Bounds on the charge gap of a 10-site piece of the triangular lattice in the Hubbard model

The sites, with one orbital each, lie on a triangular grid:

   1   2       3
 4   5   6   7   8
       9  10

The 16 nearest-neighbour bonds are 1–2, 4–5–6–7–8, 9–10, 1–4, 1–5, 2–5, 2–6, 3–7, 3–8, 5–9, 6–9, 6–10 and 7–10. The Hamiltonian is H = −t Σ hᵢⱼ + U Σ nᵢ↑nᵢ↓, where hᵢⱼ = Σσ (c†ᵢσ cⱼσ + h.c.) hops along a bond. Here t = −1 and U = 4, so energies are in units of |t|.

E(N) is the lowest energy of this finite lattice model with N electrons and any spin. We bound Δ = E(11) + E(9) − 2E(10).

Bounds are rounded outwards (lower ones down, upper ones up). Differences and percentages come from the printed numbers.

The one-electron levels are −2.036, −1.836, −1.526, −1, −0.866, −0.258, 0.201, 1.400, 2.323 and 3.597, so 10 free electrons close a shell below a gap of 0.608. Site by site, the frontier orbitals are (0.55, 0.12, 0.12, −0.37, −0.23, −0.42, −0.22, 0.12, 0.32, 0.38) at −0.866 and (0.29, 0.05, −0.29, 0.22, −0.35, 0.04, 0.36, −0.29, −0.51, 0.44) at −0.258.

energy | N = 9 | N = 10 | N = 11 | second difference
free electrons | −13.662 | −14.528 | −14.786 | 0.608
least interaction energy | 0 | 0 | 4 | 4
best determinant found (upper bounds) | −6.764 | −5.583 | −3.714 | 0.688
Lanczos vector (upper bounds) | −7.917 | −6.912 | −4.928 | 0.979

The Lanczos vectors have spins 1/2, 0 and 1/2. To prove Δ > 0, lower bounds on E(9) and E(11) must add up to more than 2×(−6.912) = −13.824. For each N we minimize ⟨H⟩ over moments for which ⟨A†B⟩ is a positive semidefinite matrix and ⟨A†(Σnᵢ − N)⟩ = 0, averaging over the symmetry (3↔8), and verify the dual solution in interval arithmetic. For N = 9 and 11 every multiplet has a member with total Sᶻ = ½, so that is fixed too. Rung 0 draws A and B from 1, cᵢσ, nᵢ, nᵢ↑nᵢ↓, cᵢ↑cᵢ↓ and the spins Sᵢ, and each later rung adds a family, all together with adjoints, spin-rotated images and i ↔ j.

rung | added | most moments | seconds | E(9) ≥ | E(10) ≥ | E(11) ≥ | Δ ≥ | Δ ≤
0 | – | 505 | 0.4 | −13.601 | −14.104 | −10.668 | −10.445 | 15.363
1 | nᵢ↓cᵢ↑ on the 10 sites | 725 | 0.6 | −9.638 | −8.651 | −6.286 | −2.100 | 4.457
2 | Sᶻᵢcⱼ↑ + S⁻ᵢcⱼ↓ on the 16 bonds | 2303 | 12 | −8.625 | −7.479 | −5.470 | −0.271 | 2.113
3 | c†ᵢσ cⱼσ′ and cᵢσ cⱼσ′ on the 16 bonds | 4244 | 60 | −8.554 | −7.418 | −5.420 | −0.150 | 1.991

No rung decides the sign of Δ, which the trial states put at 0.979. The last brackets on the three energies are 0.637, 0.506 and 0.492 wide, which makes that on Δ 2.141 wide, or 219% of the trial states' |Δ|.

Rung 2 gives these bounds when it is told less about the sector.

rung 2 with | E(9) ≥ | E(10) ≥ | E(11) ≥ | Δ ≥ | Δ ≤
no condition on Sᶻ | −8.646 | −7.479 | −5.536 | −0.358 | 2.113
only ⟨Σnᵢ⟩ = N | −8.646 | −7.479 | −5.537 | −0.359 | 2.113

These are some of the last rung's uncertified moments, with the symmetry-averaged trial states' in brackets.

moment | N = 9 | N = 10 | N = 11
⟨n₁⟩ | 0.897 (0.965) | 0.995 (1.005) | 1.095 (1.076)
⟨n₂⟩ | 0.858 (0.861) | 0.958 (0.928) | 1.066 (1.088)
⟨n₃⟩ | 0.909 (0.807) | 1.021 (1.060) | 1.100 (1.094)
⟨n₄⟩ | 0.887 (0.940) | 0.981 (0.987) | 1.051 (1.057)
⟨n₅⟩ | 0.935 (0.932) | 1.028 (1.009) | 1.161 (1.187)
⟨n₆⟩ | 0.932 (0.995) | 1.040 (1.026) | 1.162 (1.186)
⟨n₇⟩ | 0.923 (0.933) | 1.014 (1.008) | 1.123 (1.095)
Σ⟨nᵢ↑nᵢ↓⟩ | 0.717 (0.859) | 1.122 (1.261) | 1.785 (1.858)

Around other electron numbers, rung 2 gives:

N | E(N) ≥ | E(N) ≤ | Δ ≥ | trial Δ | Δ ≤
6 | −8.930 | −8.525 | – | – | –
7 | −9.341 | −8.944 | −0.279 | 0.760 | 1.554
8 | −9.237 | −8.603 | −0.760 | 0.345 | 1.613
9 | −8.625 | −7.917 | −0.882 | 0.319 | 1.735
10 | −7.479 | −6.912 | −0.271 | 0.979 | 2.113
11 | −5.470 | −4.928 | −0.565 | 0.502 | 1.586
12 | −2.942 | −2.442 | −0.414 | 0.318 | 1.318
13 | 0.172 | 0.362 | 0.132 | 0.755 | 1.135
14 | 3.798 | 3.921 | – | – | –